Magnetization curves of an Ising model on the centred rectangular lattice, with J₁, J₂ and J₄

The infinite centred rectangular lattice consists of the integer points (x, y) with x + y even, with metric R² = x² + 2y². Each site has a spin σ = ±1, and H = Σ J σᵢσⱼ, counting each pair once, with couplings labelled by symmetry class.

class | R² | example | pairs per site
1 | 3 | (0,0) to (1,1) | 2
2 | 4 | (0,0) to (2,0) | 1
4 | 11 | (0,0) to (3,1) | 2

Bound the least energy per site E₀ at each magnetization M from 0 to 1, for (J₁, J₂, J₄) = (20, 17, 4), (5, 2, 1) and (12, −5, −6).

With spatial averages M = ⟨σ⟩ and C = ⟨σᵢσⱼ⟩, the energy per site is E = 2J₁C₁ + J₂C₂ + 2J₄C₄. An inequality that holds in every state of a small cluster can be averaged over all the cluster's symmetry images. That makes it a linear constraint on these moments in any configuration, periodic or not. Below, a, b, c, … are the values on a cluster's sites, in order, and brackets give the classes of their pairs. Coexisting domains of two structures attain the chord between their points (M, E). Kanamori's method proves a chord to be E₀ by writing E minus the chord as a sum of nonnegative terms.

For (20, 17, 4), E = 40C₁ + 17C₂ + 8C₄. A search of periodic cells suggests these structures, with moments (M, C₁, C₂, C₄):
I: σ = −1 only where x ≡ 0 mod 2 (2-site cell); (0, −1, 1, −1); E = −31
II: σ = −1 only where x ≡ 0 mod 3 (3-site cell); (1/3, −1/3, −1/3, 1); E = −11
III: σ = −1 only at (0,0), with periods (2,2), (2,−2) (4-site cell); (1/2, 0, 0, 0); E = 0
IV: σ = +1 everywhere; (1, 1, 1, 1); E = 65

On the pair a (0,0), b (1,1) [in class 1], L₁ = ⟨(1−a)(1−b)⟩ = 1 − 2M + C₁ ≥ 0.
On the triangle a (0,0), b (2,0), c (1,1) [ac, bc in class 1; ab in 2], ⟨(a+b+c)²⟩ = 3 + 4C₁ + 2C₂ ≥ 1, as the sum is odd, so L₂ = 1 + 2C₁ + C₂ ≥ 0.
On the parallelogram a (0,0), b (2,0), c (−1,1), d (1,1) [ac, ad, bd in 1; ab, cd in 2; bc in 4], ⟨(a+b+c+d−1)²⟩ = 5 − 8M + 6C₁ + 4C₂ + 2C₄ ≥ 1, so L₃ = 2 − 4M + 3C₁ + 2C₂ + C₄ ≥ 0.
Chord I–II is exact, as E − (60M − 31) = 14L₁ + L₂ + 8L₃ ≥ 0.
On (0,0), (2,0) [in class 2], L₄ = ⟨(1−a)(1−b)⟩ = 1 − 2M + C₂ ≥ 0.
Chord II–III is exact, as E − (66M − 33) = 16L₁ + 8L₃ + L₄ ≥ 0.
On (0,0), (3,1) [in class 4], L₅ = ⟨(1−a)(1−b)⟩ = 1 − 2M + C₄ ≥ 0.
Chord III–IV is exact, as E − (130M − 65) = 40L₁ + 17L₄ + 8L₅ ≥ 0.

So in a field, with energy E − hM, M = 0 for 0 < h < 60, M = 1/3 for 60 < h < 66, M = 1/2 for 66 < h < 130 and M = 1 for h > 130. A linear program at fixed M also bounds E₀, starting from the range that the one-site moment leaves each term alone (Fréchet's inequalities). The table gives its bound at the M of I, II and III as larger clusters are admitted, and the worst gap there, relative to the 31 by which I beats a random arrangement with the same M, which has E = 0.

M | 0 | 1/3 | 1/2 | gap
each term alone (Fréchet) | −65 | −65/3 | 0 | 110%
plus L on ≤ 3 sites | −31 | −65/3 | 0 | 34%
plus L on ≤ 4 sites | −31 | −11 | 0 | 0

For (5, 2, 1), E = 10C₁ + 2C₂ + 2C₄. The candidates are:
I: M = 0, E = −10
III: M = 1/2, E = 0
IV: M = 1, E = 14

Chord I–III is exact, as E − (20M − 10) = 7L₁ + L₃ + L₅ ≥ 0.
Chord III–IV is exact, as E − (28M − 14) = 10L₁ + 2L₄ + 2L₅ ≥ 0.
So M = 0 for 0 < h < 20, M = 1/2 for 20 < h < 28 and M = 1 for h > 28.

For (12, −5, −6), E = 24C₁ − 5C₂ − 12C₄. The candidates are:
V: σ = +1 only where x ≡ 0 mod 3 (3-site cell); (−1/3, −1/3, −1/3, 1); E = −55/3
II: M = 1/3, E = −55/3
IV: M = 1, E = 7

On (−2,0), (0,0), (1,1) [bc in 1; ab in 2; ac in 4], (b+c−a)² ≥ 1 gives L₆ = 1 + C₁ − C₂ − C₄ ≥ 0.
Chord V–II is exact, as E + 55/3 = (19/3)L₂ + (34/3)L₆ + (2/3)(1 − C₄) ≥ 0.
Chord II–IV is exact, as E − (38M − 31) = 19L₁ + 5L₆ + 7(1 − C₄) ≥ 0.
So M = 1/3 for 0 < h < 38 and M = 1 for h > 38. At M = 1/3 the linear program's bound, with Fréchet's inequalities always kept, drops from −55/3 to −25 without L₆. No other single L matters there.

The searches whose results were kept took under 0.01 s, with candidate clusters and inequalities already listed.